Hydrogen near a hard hyperbolic hollow

Let r₁ and r₂ be the distances from z = −0.5 and z = 0.5 on the axis. An electron is kept to r₁ − r₂ > 0.25, with ψ = 0 on the boundary and H = −½∇² − 1/r₂, in atomic units. Enclose E, the lowest level with L_z = 0, in the 3D continuum.

Bounds are rounded outwards (lower ones down, upper ones up), as are the least and greatest ratios before they are added. Gaps come from the printed numbers.

Removing the wall gives E ≥ −1/2.

With ξ, η = (r₁ ± r₂) and ψ = f(ξ)g(η), 2r₁r₂(H − ε)ψ/ψ = α(ξ) + β(η), where
  αf = (1 − ξ²)f″ − 2ξf′ − (½εξ² + ξ)f,
  βg = (η² − 1)g″ + 2ηg′ + (½εη² − η)g.
For positive f and g that vanish at the wall, min α + min β ≥ 0 proves E ≥ ε, and max α + max β ≤ 0 proves E ≤ ε, since (H − ε)ψ/ψ then has one sign (Barta). Write ε = −p²/0.5. Put t = (ξ − 1)/(ξ + 1) in f and η = 1 − 0.75t in g, with derivatives in t from now on. The form f = e^(−pξ)(ξ + 1)^σ u(t), with σ = 0.5/p − 1, keeps α bounded. When a quotient's numerator and denominator are expanded in t^j(1 − t)^(n − j), it is a weighted mean of the ratios of their coefficients.

At p = 0.249:
  62001αu = −(62001t − 124002t² + 62001t³)u″ − (62001 − 60756.996t − 62997t²)u′ − (89779.377999 + 63001t)u,
  u = 5 + 3t,
  α = (−634899.889995 − 402072.145997t − 12t²)/[62001(5 + 3t)],
  with ratios −634899.889995/310005 ≈ −2.0480, −1671871.925987/806013 ≈ −2.0742, −1036984.035992/496008 ≈ −2.0907.
  24βg = −(64t − 24t²)g″ − (64 − 48t)g′ − (25.488024 − 20.232036t + 0.8370135t²)g, and a finite β needs g″(1) = −(2/5)g′(1),
  g = (1 − t)(67 − 13t + t²) = 67 − 80t + 14t² − t³,
  β = (3412.302392 − 617.109276t − 56.5843965t² + 31.1132115t³ − 0.8370135t⁴)/[24(67 − 13t + t²)],
  with ratios 3412.302392/1608 ≈ 2.1221, 13032.100292/6120 ≈ 2.1294, 18565.9021275/8736 ≈ 2.1252, 11715.8261585/5544 ≈ 2.1132, 2768.8849175/1320 ≈ 2.0976.
Since −2.091 + 2.097 > 0, E ≥ −0.12401.

At p = 0.245:
  4802αu = −(4802t − 9604t² + 4802t³)u″ − (4802 − 4313.96t − 5194t²)u′ − (7158.77995 + 5202t)u,
  u = 3 + 2t,
  α = (−31080.33985 − 21295.6399t − 16t²)/[4802(3 + 2t)],
  with ratios −31080.33985/14406 ≈ −2.157, −83456.3196/38416 ≈ −2.172, −52391.97975/24010 ≈ −2.182.
  192βg = −(512t − 192t²)g″ − (512 − 384t)g′ − (203.5248 − 161.2872t + 6.4827t²)g,
  g = (1 − t)(55 − 11t + t²) = 55 − 66t + 12t² − t³,
  β = (22598.136 − 5018.4312t − 30.2325t² + 232.5969t³ − 6.4827t⁴)/[192(55 − 11t + t²)],
  with ratios 22598.136/10560 ≈ 2.140, 85374.1128/40128 ≈ 2.128, 120503.2899/57216 ≈ 2.106, 75509.3823/36288 ≈ 2.081, 17775.5865/8640 ≈ 2.057.
Since −2.15 + 2.14 < 0, E ≤ −0.12005.

Polynomials fitted to flatten α and β do better, and are checked exactly. Numerical solutions guide the fits and each ε. The ranges are taken at ε ≈ E, and gaps are relative to the free level's binding 1/2.
degree | range of α | range of β | lower | upper | relative gap | seconds
2 | 4.2e-6 | 0.23 | −0.126 | −0.115 | 0.022 | 0.09
3 | 3.6e-7 | 0.015 | −0.12249 | −0.12185 | 0.0013 | 0.08
4 | 6.4e-8 | 7.4e-4 | −0.122134 | −0.122102 | 6.4e-5 | 0.08
6 | 3.0e-9 | 1.6e-5 | −0.12211767 | −0.12211698 | 1.4e-6 | 0.1
8 | 2.3e-10 | 2.8e-7 | −0.122117329 | −0.122117316 | 2.6e-8 | 0.1
α and β approach the separation constants −2.124 and 2.124 (uncertified).

Scaling the wall and both foci together:
nucleus's z | lower | upper
0.35 | −0.11132 | −0.11131
0.45 | −0.11816 | −0.11815
0.5 | −0.12212 | −0.12211
0.7 | −0.14305 | −0.14304